Ground-state bootstrap of a double well coupled to three harmonic modes

On the whole of ℝ⁴, with ħ = 1, H = ½(p_x² + p_y² + p_z² + p_w²) + V and
  V = 0.25(x² − 1)² + 0.5(y − x²/4)² + 0.5z² + 3x²z² + (w − x²/2)².
Bound the ground energy E₀ on both sides.

Bounds, including derived ones, are rounded outwards (lower ones down, upper ones up). Widths, growth factors and percentages come from the printed numbers, and keep two significant digits.

Expanded, V = 0.53125x⁴ + 3x²z² − 0.25x²y − x²w − 0.5x² + 0.5y² + 0.5z² + w² + 0.25. The ground state is invariant under z → −z and x → −x. The partial derivatives of V are
  V_x = 2.125x³ + 6xz² − 0.5xy − 2xw − x
  V_y = −0.25x² + y
  V_z = 6x²z + z
  V_w = −x² + 2w
Stationarity, ⟨[H, O]⟩ = 0, gives
  O = xp_x: ⟨p_x²⟩ = 2.125⟨x⁴⟩ + 6⟨x²z²⟩ − 0.5⟨x²y⟩ − 2⟨x²w⟩ − ⟨x²⟩
  O = yp_y: ⟨p_y²⟩ = −0.25⟨x²y⟩ + ⟨y²⟩
  O = zp_z: ⟨p_z²⟩ = 6⟨x²z²⟩ + ⟨z²⟩
  O = wp_w: ⟨p_w²⟩ = −⟨x²w⟩ + 2⟨w²⟩
  O = p_y: −0.25⟨x²⟩ + ⟨y⟩ = 0
  O = p_w: −⟨x²⟩ + 2⟨w⟩ = 0
So E₀ = ⟨ε⟩, with ε = 1.59375x⁴ + 9x²z² − 0.625x²y − 2.5x²w − x² + y² + z² + 2w² + 0.25.

Every state has ⟨O†O⟩ ≥ 0, and the ground state also has ⟨O†[H, O]⟩ ≥ 0, as O cannot lower its energy. For O = ∂_x + W, with a polynomial W, these are ⟨P⟩ ≥ 0 and ⟨N⟩ ≥ 0, where
  P = xV_x + W² − W_x, N = ½V_xx − 2WV_x + 0.5|∇W|², and likewise in the other variables.

From below:
  O = ∂_x + 0.4x: P₁ = 2.125x⁴ + 6x²z² − 0.5x²y − 2x²w − 0.84x² − 0.4
  O = ∂_y + 0.9y − 0.2x²: P₂ = 0.04x⁴ − 0.61x²y + 1.81y² − 0.9
  O = ∂_z + 0.9z: P₃ = 6x²z² + 1.81z² − 0.9
  O = ∂_w + 1.3w − 0.7x²: P₄ = 0.49x⁴ − 2.82x²w + 3.69w² − 1.3
  ε − 0.5P₁ − 0.5P₂ − 0.5P₃ − 0.5P₄ = 0.26625x⁴ + 3x²z² − 0.07x²y − 0.09x²w − 0.58x² + 0.095y² + 0.095z² + 0.155w² + 2
This equals 1.62 + 0.095z² + 3x²z² + vᵀGv, where the positive pivots of G's Gaussian elimination show that it is a sum of squares:
  v = (w, y, x², 1), G = [0.155, 0, −0.045, 0; 0, 0.095, −0.035, 0; −0.045, −0.035, 0.26625, −0.29; 0, 0, −0.29, 0.38], pivots ≈ 0.16, 0.095, 0.24, 0.030
Hence E₀ ≥ 1.62.

From above:
  O = ∂_x + 4.6x: N₅ = −19.55x⁴ − 55.2x²z² + 4.6x²y + 18.4x²w + 12.3875x² + 3z² − 0.25y − w + 10.08
  O = ∂_y + y: N₆ = 0.5x²y − 2y² + 1
  O = ∂_z + 3.7z: N₇ = −44.4x²z² + 3x² − 7.4z² + 7.345
  O = ∂_w + 1.4w + 0.1x²: N₈ = 0.2x⁴ + 2.4x²w + 0.02x² − 5.6w² + 1.98
  −ε − 0.099N₅ − 0.52N₆ − 0.18N₇ − 0.37N₈ + 0.14V_y + 0.11V_w = 0.2677x⁴ + 4.4568x²z² − 0.0904x²y − 0.2096x²w − 0.9187625x² + 0.04y² + 0.035z² + 0.072w² + 0.16475y + 0.319w − 3.82262
This equals −4.7 + 0.035z² + 4.4568x²z² + vᵀGv:
  v = (w, y, x², 1), G = [0.072, 0, −0.1048, 0.1595; 0, 0.04, −0.0452, 0.082375; −0.1048, −0.0452, 0.2677, −0.45938125; 0.1595, 0.082375, −0.45938125, 0.87738], pivots ≈ 0.072, 0.040, 0.064, 0.074
Hence E₀ ≤ 4.7.

Give weight 1 to x and z and weight 2 to y, w and each momentum. Both conditions, for all O up to a total weight, and stationarity, for products of two such O, form a semidefinite program in the moments. Its least and greatest ⟨H⟩ bound E₀, and its duals are checked exactly. The width between the bounds is relative to the zero-point energy, E₀ − min V ≈ 2.61.

constraints | free moments | lower | upper | width | seconds
⟨V⟩ with position moments only | 14 | 0 | none | — | 0.06
weight 2, without ⟨O†[H, O]⟩ ≥ 0 | 11 | 1.82 | none | — | 0.1
weight 2 (12 operators) | 11 | 1.82 | 4.50 | 1.0 | 0.2
weight 3 (28 operators) | 36 | 2.6047 | 2.74 | 0.052 | 0.3
weight 4 (72 operators) | 87 | 2.613059 | 2.61404 | 3.8×10⁻⁴ | 3
weight 5 (144 operators) | 226 | 2.61311293 | 2.6131160 | 1.2×10⁻⁶ | 37

Trial states give E₀ ≤ 2.669 (Hartree product) and E₀ ≤ 2.61311351 (15 oscillator states a variable). The bootstrap's upper bound passes the first at weight 4.

With constraints left out at weight 4, each bound's distance from the opposite end of the best interval, [2.61311293, 2.61311351], grows by the factor in brackets:

restriction | lower | upper
⟨O†[H, O]⟩ ≥ 0 only to weight 3, stationarity kept | 2.6066 (×120) | 2.73 (×130)
⟨O†O⟩ only to weight 3 | 2.6099 (×59) | 2.635 (×24)
no O of weight 4 acts on y | 2.61299 (×2.3) | 2.6153 (×2.4)
no O of weight 4 acts on z | 2.6112 (×35) | 2.672 (×64)
no O of weight 4 acts on w | 2.61283 (×5.2) | 2.6175 (×4.7)

The same constraints bound other means. The further columns are uncertified.

mean of | certified at weight 4 | a loose optimum at weight 2, without ⟨O†[H, O]⟩ ≥ 0 | Hartree product state
y | [0.09292, 0.09305] | 0.29 | 0.083
w | [0.18584, 0.18610] | 0.59 | 0.17
x² | [0.37169, 0.37219] | 1.18 | 0.33
y² | [0.51124, 0.51129] | 0.59 | 0.51
z² | [0.30883, 0.30954] | 0.50 | 0.29
w² | [0.40208, 0.40226] | 0.70 | 0.38
x²y² | [0.19471, 0.19499] | not fixed | 0.17
z²w² | [0.12057, 0.12084] | not fixed | 0.11
yw | [0.02324, 0.02333] | 0.17 | 0.014

The variance of z is at least 0.308, so the dipole sum rule makes its polarizability at least 4 × 0.308² ≥ 0.379. A Gaussian with variances 0.32, 0.5, 0.29 and 0.35, centred at (0, 0.08, 0, 0.16), gives E₀ ≤ 2.6767, above the best upper bound by 2.4% of the zero-point energy. The harmonic approximation min V + ½Σω, with min V ≈ 0 and ω ≈ 0.80, 1.07, 2.34, 2.65, gives 3.43, which is provably too high.